6 particles with the screened vortex repulsion K₀(2r) in a periodic 2D cell

6 identical classical particles lie in a periodic cell of area 6, which is a 60° rhombus. They and their images interact by v(r) = K₀(2r). Enclose e₀, the least value of the energy per particle e.

Bounds, including those on the frustration, are rounded outwards (lower ones down, upper ones up). Gaps come from the printed bounds.

The edges are 2.632, 2.632, and the wave exp(2πik·x) with indices (n₁ n₂) has k² = q/5.196, where q = n₁² + n₂² − n₁n₂. Take Ewald's split v = s + w with s = ∫ exp(−τr²) exp(−1/τ) dτ/(2τ) over τ > π, and let a hat denote the Fourier transform. Then e = b + ½ Σ s(r) + ½ Σ m ŵ(k). The first sum is over a particle's partners and images, averaged over particles, and the second over k ≠ 0, with m = |Σ exp(2πik·x)|²/36. The constant is b = [ŵ(0) − w(0)]/2 = 0.35573. Both sums are nonnegative, so e₀ ≥ 0.3557.

A Bravais lattice fits if its reciprocal basis has integer indices with determinant ±6. The best found are:
basis | q | first three r (partners) | ½ Σ s | ½ Σ m ŵ | e, at most
(2 0) (1 3) | 4, 7 | 0.877 (2), 1.161 (2), 1.316 (2) | 0.01217 | 0.01329 | 0.3812
(1 2) (3 0) | 3, 9 | 0.76 (2), 1.316 (2), 1.52 (6) | 0.0253 | 0.0282 | 0.4093
(1 0) (3 6) | 1, 27 | 0.439 (2), 0.877 (2), 1.316 (2) | 0.1970 | 0.2274 | 0.781
The best of 303 numerical descents is lower by 1.4×10⁻⁶ (before rounding). Its fractional coordinates are about (0 0), (0.25 0.25), (0.33 0.67), (0.58 0.92), (0.67 0.33), (0.92 0.58). A particle's nearest partners average 2 at 0.88, 1 at 1.14 and 2 at 1.22, and its verified energy gives e₀ ≤ 0.3812.

Following Delsarte and Yudin, move a function g(x) = Σ g_k cos(2πk·x)/6 from the first sum to the second. Both stay nonnegative if g lies below s summed over images and g_k ≥ −ŵ(k), and the bound rises by [g₀ − g(0)]/2. Linear programs find g, and Taylor bounds on boxes prove the inequality. Gaps are relative to the 0.0255 between b and the upper bound. Unused waves have g_k = 0, so their ½ Σ m ŵ is dropped, which is listed for the best trial on the same scale. The relaxed (dual) optimum can give an unused wave an impossible m ≤ −0.002, and the first with k² < 5.5 is named.
q up to | waves | lower bound | gap | dropped | violated | seconds
1 | 6 | 0.3629 | 72% | 52% | m(2 1) = −0.20 | 0.07
3 | 12 | 0.3640 | 67% | 52% | m(4 2) = −0.088 | 0.05
4 | 18 | 0.3711 | 40% | 5.7% | m(4 2) = −0.095 | 0.05
9 | 36 | 0.3740 | 28% | under 0.1% | m(4 2) = −0.079 | 0.05
16 | 60 | 0.3742 | 27% | under 0.1% | – | 0.1
25 | 90 | 0.3742 | 27% | under 0.1% | m(6 3) = −0.0057 | 0.04
So 0.3742 ≤ e₀ ≤ 0.3812.

Some waves of the best certificate, with m averaged over those related by symmetry (uncertified; 0 means zero within the solvers' tolerance):
indices | number | q | k | ŵ | ŵ + g_k | m, relaxed | m, trial
(1 1) | 6 | 1 | 0.439 | 0.215 | 0.195 | 0 | 3×10⁻⁶
(2 1) | 6 | 3 | 0.760 | 0.0278 | 0.00819 | 0 | 0
(2 2) | 6 | 4 | 0.877 | 0.0118 | 0 | 0.20 | 0.33
(3 2) | 12 | 7 | 1.161 | 0.00116 | 0 | 0.40 | 0.17
(3 3) | 6 | 9 | 1.316 | 0.000274 | 0 | 0.13 | 0.34
(4 2) | 6 | 12 | 1.520 | 3.39×10⁻⁵ | 0.0014 | 0 | 0
(4 3) | 12 | 13 | 1.582 | 1.72×10⁻⁵ | 0.00078 | 0 | 0.16
(4 4) | 6 | 16 | 1.755 | 2.29×10⁻⁶ | 0 | 0.019 | 0.33
(5 3) | 12 | 19 | 1.912 | 3.16×10⁻⁷ | 0 | 0.20 | 0.17
Over all waves, and from unrounded values, the trial's ½ Σ (ŵ + g_k) m is 11% of the gap, with 11% from (4 3), and its pairs' s − g is the rest.

The infinite triangular crystal has e = 0.36994. This cell provably frustrates it, by between 0.0042 and 0.012 per particle.